A ground-state bootstrap for a spin-½ chain with XXZ, ZXX and YY terms

Each site n ∈ ℤ has a spin ½, with Pauli matrices Xₙ, Yₙ, Zₙ, and

H = Σₙ [XₙXₙ₊₁Zₙ₊₂ + ZₙXₙ₊₁Xₙ₊₂ + YₙYₙ₊₁].

Without a trial state, bound ⟨YₙYₙ₊₁⟩ and the energy per site, e, in every translation-invariant ground state.

Bounds are rounded outwards (lower ones down, upper ones up). Widths and percentages come from the printed bounds.

A ground state is stationary and no local operator A can lower its energy, so ⟨[H, A]⟩ = 0 and ⟨A†[H, A]⟩ ≥ 0. Here

[H, Xₙ] = 2i(−Yₙ₋₁Zₙ − ZₙYₙ₊₁ + Xₙ₋₂Xₙ₋₁Yₙ + YₙXₙ₊₁Xₙ₊₂),
[H, Yₙ] = 2i(−Xₙ₋₂Xₙ₋₁Xₙ + Zₙ₋₂Xₙ₋₁Zₙ + Xₙ₋₁ZₙZₙ₊₁ + Zₙ₋₁ZₙXₙ₊₁ − XₙXₙ₊₁Xₙ₊₂ + ZₙXₙ₊₁Zₙ₊₂),
[H, Zₙ] = 2i(Yₙ₋₁Xₙ + XₙYₙ₊₁ − Zₙ₋₂Xₙ₋₁Yₙ − Xₙ₋₁YₙZₙ₊₁ − Zₙ₋₁YₙXₙ₊₁ − YₙXₙ₊₁Zₙ₊₂).

A semidefinite program over locally translation-invariant density matrices on three spins gives only ⟨YₙYₙ₊₁⟩ ≤ 1. Each line adds one equation, or the real part of one inequality, rescaled and with its strings translated to the origin. It was picked for its gain and brevity, from up to 12 violated ones tried at that step. Its value at the previous optimum and the program's new bound follow. Any last steps that gained almost nothing are left out.
- A = 2X₂ + iY₁Z₂: ⟨10Y₁Y₂ + 4Y₁Y₃ + 7X₁X₂Z₃ + 4X₁Z₂X₃ + 5Z₁X₂X₃⟩ ≤ −4 (was 14.00), and now ⟨YₙYₙ₊₁⟩ ≤ 0.667.

Starting afresh from e ≤ 3.001:
- A = X₂ + iY₁Z₂: ⟨2Y₁Y₂ + Y₁Y₃ + 2X₁X₂Z₃ + X₁Z₂X₃ + Z₁X₂X₃⟩ ≤ −1 (was 7.00), and now e ≤ 0.334.
- A = X₁X₂ + Z₁Z₂: ⟨Y₁Y₂ − Y₁Y₃ + X₁X₂Z₃ − X₁Z₂X₃ + Z₁X₂X₃⟩ ≤ 0 (was 1.40), and now e ≤ −0.111.
- A = X₁ + iZ₁Y₂: ⟨2Y₁Y₂ + Y₁Y₃ + X₁X₂Z₃ + X₁Z₂X₃ + 2Z₁X₂X₃⟩ ≤ −1 (was 0.27), and now e ≤ −0.272.
No short condition was found that clearly improves ⟨YₙYₙ₊₁⟩ ≥ −1.

The state may be averaged over complex conjugation and over the Pauli strings that commute with H, which settles many equations. With the remaining ones that fit the window (for single strings A within it), and the inequalities of all A on k adjacent spins, the bounds are as follows. Widths are those of e, relative to the estimate |e| ≈ 1.6396 from the trial state below.

spins | k | equations | ⟨YₙYₙ₊₁⟩ | e | width / |e| | time
3 | 2 | 0 | −1 to 0.667 | −3.001 to −0.333 | 163% | 0.07 s
4 | 2 | 0 | −1 to 0.484 | −1.869 to −0.333 | 94% | 0.09 s
5 | 3 | 0 | −0.942 to −0.067 | −1.869 to −0.935 | 57% | 0.2 s
6 | 4 | 14 | −0.803 to −0.430 | −1.869 to −1.170 | 43% | 2 s
7 | 4 | 44 | −0.780 to −0.480 | −1.732 to −1.215 | 32% | 15 s

A matrix-product state of bond dimension 32 has ⟨YₙYₙ₊₁⟩ = −0.7212 and proves e ≤ −1.6396. On seven spins:

conditions | ⟨YₙYₙ₊₁⟩
equations only | −0.859 to 0.859
equations, k = 1 | −0.859 to 0.480
equations, k = 2 | −0.859 to 0.303
equations, k = 3 | −0.836 to −0.306
equations, k = 4 | −0.780 to −0.480
e ≤ −1.6396 only | −0.863 to −0.576
equations, k = 4, e ≤ −1.6396 | −0.767 to −0.640

On seven spins positivity alone gives e ≥ −1.732, and commutators add nothing to these digits. Without a trial state, the best bounds are −0.780 ≤ ⟨YₙYₙ₊₁⟩ ≤ −0.480 and −1.732 ≤ e ≤ −1.215. They come from the first table's row for seven spins. The programs' certificates are not printed.